A conformal image of the disc, of degree 9 and with twofold symmetry

The region is the image of |z| < 1 under f = z + z³/4 + 3z⁵/20 + 3z⁷/28 + z⁹/36. Bound the lowest eigenvalue λ of the continuum −∇² with a hard wall.

Bounds are rounded outwards (lower ones down, upper ones up). Gaps and percentages come from the printed bounds.

Here f′ = 1 + 3z²/4 + 3z⁴/4 + 3z⁶/4 + z⁸/4. As (1 − z²)f′ = 1 − z²/4 − z⁸/2 − z¹⁰/4 has a positive real part, f is close-to-convex and so one-to-one (Kaplan). Pulled back to the disc, with z = r exp(iθ), the problem is −∇²ψ = λ|f′|²ψ. The area is π(1 + 3/16 + 9/80 + 9/112 + 1/144) ≤ 1.38731π, so with j = 2.4048255…, Faber–Krahn gives λ ≥ j²/1.38731 ≥ 4.168. The trial state 1 − r² gives λ ≤ 1/(1/6 + 3/320 + 3/1120 + 1/896 + 1/15840) ≤ 5.559. The torsion function solves −∇²w₁ = |f′|² term by term:

source | term of w₁ | ∫source×w₁/π
1 | (1 − r²)/4 | 0.144091
9r⁴/16 | (1 − r⁶)/64 | 0.014247
9r⁸/16 | 9(1 − r¹⁰)/1600 | 0.005865
9r¹²/16 | 9(1 − r¹⁴)/3136 | 0.003200
r¹⁶/16 | (1 − r¹⁸)/5184 | 0.000224
3r²/2 × cos 2θ | (r² − r⁴)/8 × cos 2θ | 0.011672
9r⁶/8 × cos 2θ | 3(r² − r⁸)/160 × cos 2θ | 0.003684
9r¹⁰/8 × cos 2θ | 9(r² − r¹²)/1120 × cos 2θ | 0.002036
3r¹⁴/8 × cos 2θ | (r² − r¹⁶)/672 × cos 2θ | 0.000431
3r⁴/2 × cos 4θ | 3(r⁴ − r⁶)/40 × cos 4θ | 0.002785
9r⁸/8 × cos 4θ | 3(r⁴ − r¹⁰)/224 × cos 4θ | 0.001146
3r¹²/8 × cos 4θ | (r⁴ − r¹⁴)/480 × cos 4θ | 0.000242
3r⁶/2 × cos 6θ | 3(r⁶ − r⁸)/56 × cos 6θ | 0.000829
3r¹⁰/8 × cos 6θ | (r⁶ − r¹²)/288 × cos 6θ | 0.000130
r⁸/2 × cos 8θ | (r⁸ − r¹⁰)/72 × cos 8θ | 0.000039

The last column adds up to m₁ ≤ 0.19063. The disc with the same torsional rigidity πm₁ has a lower level (Kohler-Jobin), so λ ≥ j²/√(8m₁) ≥ 4.6830. Iterate −∇²wₙ₊₁ = |f′|²wₙ exactly, with mₙ = ∫|f′|²wₙ/π and m₀ = area/π. Then wₙ has the energy m₂ₙ₋₁/m₂ₙ, an upper bound, and the variance m₂ₙ₋₂/m₂ₙ − (m₂ₙ₋₁/m₂ₙ)². From below, Payne–Rayner's (∫ψ)² ≥ (4π/λ)∫ψ² gives λ²ⁿ⁺¹ ≥ 4/m₂ₙ, and Temple can use λ₂ ≥ 8.33, twice Faber–Krahn's bound (Krahn–Szegő).

n | m₂ₙ₋₁ | m₂ₙ | variance | Payne–Rayner | Temple | upper | Temple's gap/upper | time so far
1 | 0.1906212 | 0.03495967 | 9.952 | 4.8547 | 1.993 | 5.453 | 63% | 4 ms
2 | 0.006647624 | 0.001274556 | 0.226 | 5.0042 | 5.143 | 5.216 | 1.4% | 20 ms
3 | 0.0002449671 | 4.711994×10⁻⁵ | 0.0217 | 5.0596 | 5.1918 | 5.1988 | 0.13% | 80 ms

The best mixtures of the first two, three and four iterates put λ in [5.161, 5.204], [5.19566, 5.19662] and [5.196556, 5.196560]. Against the last upper bound, Faber–Krahn is 20% too low, and Kohler-Jobin 9.9%.